Building the Kantorovich potential of four electrons on 10 sites of a square lattice

A finite lattice model has four electrons, at most one per site. The sites are A (1,0), B (2,0), C (3,0), D (0,1), E (1,1), F (2,1), G (3,1), H (1,2), J (2,2), K (3,2):

    A B C
  D E F G
    H J K

The Coulomb pair energy 60/r is rounded to w = 60, 42, 30, 27, 21, 20, 19 at squared distances r² = 1, 2, 4, 5, 8, 9, 10. The mean occupations are ρ = A 0.5, B 0.6, C 0.2, D 0.5, E 0.6, F 0.2, G 0.3, H 0.3, J 0.2, K 0.6. A plan is a mixture of configurations (lists of occupied sites) with these means, and V is the least mean repulsion of any plan. No quantum state with these occupations has less.

The pair energies are
   B  C  D  E  F  G  H  J  K
A 60 30 42 60 42 27 30 27 21
B    60 27 42 60 42 27 30 27
C       19 27 42 60 21 27 30
D          60 30 20 42 27 19
E             60 30 60 42 27
F                60 42 60 42
G                   27 42 60
H                      60 30
J                         60

Given any potential u on the sites, call a configuration's repulsion minus its sum of u its net energy. If c is the lowest of the 210 net energies, averaging gives V ≥ c + Σ u_i ρ_i. Start from u = 0. The lowest configurations are ACDK, CDHK, so V ≥ c = 30 + 42 + 21 + 19 + 30 + 19 = 161.

If every lowest configuration has at most k electrons in a set S, but ρ(S) > k, raising u on S by δ gains δ(ρ(S) − k), until a fuller configuration ties. Each step scans many sets for an S with a large gain. It lists the configurations that are lowest, then one that ties with them soonest and its present net energy. A site written twice counts double, and is raised by 2δ.
1. S = ABEF has ρ = 1.9 but gets at most 1 from ACDK, CDHK. ABHK has 2 there, at 195, so δ = 34. Now u = (34, 34, 0, 0, 34, 34, 0, 0, 0, 0), c = 127, V ≥ 191.6.
2. S = EFGHJ has ρ = 1.6 but gets at most 1 from ABHK, ACDK, ACEK. ACFH has 2 there, at 207 − 34 − 34 = 139, so δ = 12. Now u = (34, 34, 0, 0, 46, 46, 12, 12, 12, 0), c = 115, V ≥ 198.8.
3. S = BCDG has ρ = 1.6 but gets at most 1 from ABHK, ACEK, ACFH, AFHK. ABGH has 2 there, at 213 − 34 − 34 − 12 − 12 = 121, so δ = 6. Now u = (34, 40, 6, 6, 46, 46, 18, 12, 12, 0), c = 109, V ≥ 202.4.
4. S = J has ρ = 0.2 but gets none from ABGH, ABHK, ACEK, ACFH, BDGH. BDGJ has 1 there, at 188 − 40 − 6 − 18 − 12 = 112, so δ = 3. Now u = (34, 40, 6, 6, 46, 46, 18, 12, 15, 0), c = 109, V ≥ 203.
5. S = ABDEF has ρ = 2.4 but gets 2 from ABGH, ABHK, ACEK, ACFH, BDGH, BDGJ, BEGJ. ADFK has 3 there, at 196 − 34 − 6 − 46 = 110, so δ = 1. Now u = (35, 41, 6, 7, 47, 47, 18, 12, 15, 0), c = 107, V ≥ 203.4.
6. S = ADEHJ has ρ = 2.1 but gets 2 from ABGH, ABHK, ACEK, ACFH, ADFK, BDEK, BDGH, BDGJ, BEGJ. ACDJ has 3 there, at 172 − 35 − 6 − 7 − 15 = 109, so δ = 2. Now u = (37, 41, 6, 9, 49, 47, 18, 14, 17, 0), c = 103, V ≥ 203.6.
7. S = ADEEFGHHJK has ρ = 4.1 but gets at most 4 from ABGH, ABHK, ACDJ, ACEK, ACFH, ADFK, BDEK, BDGH, BDGJ, BEGJ. BEGH has 5 there, at 228 − 41 − 49 − 18 − 14 = 106, so δ = 3. Now u = (40, 41, 6, 12, 55, 50, 21, 20, 20, 3), c = 91, V ≥ 203.9.
8. S = ADEHJ has ρ = 2.1 but gets 2 from ABGH, ABHK, ACEK, ACFH, ADFK, BDEK, BDGH, BEGH, BEGJ. ACEJ has 3 there, at 213 − 40 − 6 − 55 − 20 = 92, so δ = 1. Now u = (41, 41, 6, 13, 56, 50, 21, 21, 21, 3), c = 89, V ≥ 204.

The lowest configurations can now be mixed into ρ, and such a plan attains the bound:
probability | configuration | repulsion | sum of u
0.2 | ADFK | 42 + 42 + 21 + 30 + 19 + 42 = 196 | 107
0.2 | BDEK | 27 + 42 + 27 + 60 + 19 + 27 = 202 | 113
0.1 | ABHK | 60 + 30 + 21 + 27 + 27 + 30 = 195 | 106
0.1 | ACEJ | 30 + 60 + 27 + 27 + 27 + 42 = 213 | 124
0.1 | ACEK | 30 + 60 + 21 + 27 + 30 + 27 = 195 | 106
0.1 | BDGH | 27 + 42 + 27 + 20 + 42 + 27 = 185 | 96
0.1 | BEGH | 42 + 42 + 27 + 30 + 60 + 27 = 228 | 139
0.1 | BEGJ | 42 + 42 + 30 + 30 + 42 + 42 = 228 | 139
Hence V = 0.2·196 + 0.2·202 + 0.1·195 + 0.1·213 + 0.1·195 + 0.1·185 + 0.1·228 + 0.1·228 = 204, which is 69.34 below the mean field, Σ_{i<j} w_ij ρ_i ρ_j = 273.34. Relative to that 69.34, the gap was 62% initially, 7.5% after step 2, 1.4% after step 4, 0.58% after step 6 and 0.14% after step 7.